24 spin-polarized electrons on Haldane's sphere at 2l = 37 with Coulomb repulsion

N = 24 spin-polarized electrons share the 38 orbitals of one Landau level on a sphere, a finite shell with l = 37/2. That is the value 2l = (5/3) N − 3 of the Read–Rezayi ν = 3/5 state. With n_m the number of pairs of angular momentum 2l − m (m odd), and Haldane's pseudopotentials V_m as coefficients,
H = 0.4573 n₁ + 0.2898 n₃ + 0.2314 n₅ + 0.1998 n₇ + 0.1796 n₉ + 0.1654 n₁₁ + 0.1548 n₁₃ + 0.1467 n₁₅ + 0.1403 n₁₇ + 0.1351 n₁₉ + 0.131 n₂₁ + 0.1276 n₂₃ + 0.1248 n₂₅ + 0.1226 n₂₇ + 0.1209 n₂₉ + 0.1196 n₃₁ + 0.1186 n₃₃ + 0.118 n₃₅ + 0.1178 n₃₇.
These are the rounded values for 1/r (in units of e²/εℓ) in the n = 0 Landau level, with r the chord in magnetic lengths ℓ and radius √(37/2). There is no neutralizing background. Bound the ground-state energy E.

Bounds are rounded outwards (lower ones down, upper ones up), and the certificate's constant down. Gaps come from the printed numbers.

The 19 numbers n_m ≥ 0 sum to 276. Spread evenly over the pair states they give 56.398, the mean energy of all 9.7×10⁹ states. The occupations 01111110000001111111111110000001111110 of the L_z orbitals give E ≤ 55.115. An unrestricted determinant (0.3 s) gives E ≤ 54.877. Gaps to the best upper bound are given as shares of the 1.521 gained below that mean.

Minimizing ⟨H⟩ over mean n_m, under conditions that every state obeys, bounds E from below. The rank-k density multipole has the square G_k = 24 + 2 Σ R_k(m) n_m ≥ 0, where the 6j symbol in R_k(m) = 38(−1)^m{37/2 37/2 37−m; 37/2 37/2 k} makes it a polynomial in x = (37 − m)(38 − m)/721.5 − 1: R₁ = x, R₂ = (1443 x² + 2 x − 481)/960. The 14 holes form h_m = n_m − (5/19) w_m ≥ 0 pairs in a channel of w_m states, so n₁ ≥ 365/19, n₃ ≥ 345/19, n₅ ≥ 325/19 and so on.
With G₁ alone, the minimum 45.309 has n₁₁ ≈ 243.88 and n₁₃ = 546/17, where R₁ ≈ −0.027, −0.168 and G₁ = 0. Dually, with rounded multipliers, every V_m ≥ 0.1674 + 0.0750 R₁, and Σ R_k n_m ≥ −12, so E ≥ 276·0.1674 − 12·0.0750 ≥ 45.302.
With G₁ and G₂ alone, the minimum 49.080 has n₇ ≈ 184.62, n₉ ≈ 23.13 and n₃₇ ≈ 68.25, where R₂ ≈ −0.375, −0.477, 1.000 and G₁ = G₂ = 0. Dually, again with rounded multipliers, every V_m ≥ 0.1837 + 0.1014 R₁ + 0.0354 R₂, so E ≥ 276·0.1837 − 12·0.1368 ≥ 49.059.
With G₁, …, G₃ alone, the minimum 51.698 has n₃ ≈ 21.93, n₅ ≈ 118.94, n₁₉ ≈ 28.95 and n₂₁ ≈ 106.18, where R₃ ≈ −0.288, −0.449, 0.427, 0.333 and G₁ = G₂ = G₃ = 0.
With G₁, …, G₄ alone, the minimum 52.746 has n₃ ≈ 69.87, n₅ ≈ 40.64, n₁₅ ≈ 82.91, n₁₇ ≈ 53.48 and n₃₇ ≈ 29.10, where R₄ ≈ −0.435, −0.241, 0.081, −0.142, 1.000 and G₁ = G₂ = G₃ = G₄ = 0.
Each row gives the bound, and the multipole that its minimum violates most, both from unrounded n_m.
conditions | E ≥ | gap | worst multipole | time
G_k, k ≤ 1 | 45.309 | 629% | G₂ = −249 | <1 ms
G_k, k ≤ 2 | 49.080 | 381% | G₃ = −261 | <1 ms
G_k, k ≤ 3 | 51.698 | 209% | G₄ = −161 | 1 ms
G_k, k ≤ 4 | 52.746 | 140% | G₅ = −149 | 2 ms
G_k, k ≤ 5 | 53.455 | 93% | G₆ = −96 | 3 ms
G_k, k ≤ 6 | 53.823 | 69% | G₁₅ = −76 | 3 ms
G_k, k ≤ 8 | 53.877 | 66% | G₁₀ = −37 | 6 ms
G_k, k ≤ 10 | 53.879 | 66% | G₁₁ = −55 | 6 ms
G_k, k ≤ 12 | 53.896 | 64% | G₁₃ = −64 | 9 ms
G_k, k ≤ 16 | 53.969 | 60% | G₁₇ = −41 | 20 ms
G_k, k ≤ 20 | 54.033 | 55% | G₂₉ = −4.4 | 30 ms
G_k, k ≤ 28 | 54.033 | 55% | G₃₅ = −3.0 | 70 ms
G_k, k ≤ 37 | 54.035 | 55% | all ≥ 0 | 0.1 s
all G_k, holes | 54.353 | 34% | all ≥ 0 | 0.2 s
Onsager's choice, subtracting the potential's own multipole expansion, gives 51.653 (gap 212%).

A rounded certificate for the full linear program subtracts
0.07326 G₁ + 0.04558 G₂ + 0.02375 G₃ + 0.00942 G₄ + 0.0022 G₅ + 0.00014 G₈ + 0.00008 G₉ + 0.00029 G₁₅ + 0.00066 G₁₆ + 0.00066 G₁₇ + 0.00052 G₁₈ + 0.00027 G₁₉ + 0.00009 G₃₀ + 0.06489 h₁ + 0.00086 h₉ + 0.00014 h₂₁ + 0.00009 h₃₅
from H, leaving the constant −2.505275 and pair energies ≥ 0.205991. So E ≥ 276·0.205991 − 2.505275 ≥ 54.348. The best trial state's excess of 0.529 over that sits, by unrounded values, in h₁ (36%), G₂ (18%), G₃ (17%), G₄ (10%), G₁ (10%) and G₅ (3%), with the other 6% in smaller terms. The unrounded certificate, which isn't printed, proves the stronger 54.353.

For cubic O, O†O + OO† has no three-body part, so it constrains the n_m too. Its positivity for O = a†a†a† (T1: 51 blocks up to 6×6, 0.2 s) gives 54.360 (gap 34%). Adding O = a†a†a (T2: 55 blocks up to 19×19, 0.3 s) gives 54.457 (gap 28%). In all, 54.457 ≤ E ≤ 54.877, with the lower bound from the run with T2, whose own certificate isn't printed.

The mean n_m for m ≤ 19 at each optimum, and the structure factor from all the unrounded n_m (uncertified):
m | x | spread evenly | linear program | + T1, T2 | best trial
1 | 0.85 | 28.66 | 19.21 | 19.21 | 22.11
3 | 0.65 | 27.09 | 26.86 | 33.01 | 29.19
5 | 0.46 | 25.52 | 43.77 | 29.13 | 29.47
7 | 0.29 | 23.95 | 17.87 | 22.89 | 23.57
9 | 0.13 | 22.38 | 15.00 | 20.03 | 19.92
11 | −0.03 | 20.81 | 15.61 | 19.90 | 19.79
13 | −0.17 | 19.24 | 18.72 | 20.14 | 20.44
15 | −0.30 | 17.67 | 31.25 | 19.35 | 19.67
17 | −0.42 | 16.10 | 18.75 | 17.49 | 17.43
19 | −0.53 | 14.53 | 12.08 | 15.13 | 14.74
G_k/24 for k = 1, …, 12, linear program: 0, 0, 0, 0, 0, 1.48, 1.79, 0, 0, 0.66, 0.43, 0.68.
+ T1, T2: 0.00, 0.01, 0.05, 0.11, 0.25, 0.97, 1.00, 0.77, 0.66, 0.57, 0.48, 0.40.
Best trial: 0.03, 0.09, 0.16, 0.24, 0.32, 0.82, 0.90, 0.48, 0.50, 0.50, 0.50, 0.46.

Adding ⟨H⟩ ≤ 54.877 and extremizing each quantity proves that every ground state has 19.21 ≤ ⟨n₁⟩ ≤ 24.24, 20.54 ≤ ⟨n₃⟩ ≤ 38.28, 2.29 ≤ ⟨G₇⟩ ≤ 42.61 and G₁ ≤ 5.19. As L(L + 1) = 360.75 G₁, its angular momentum is L ≤ 42, out of a possible 168.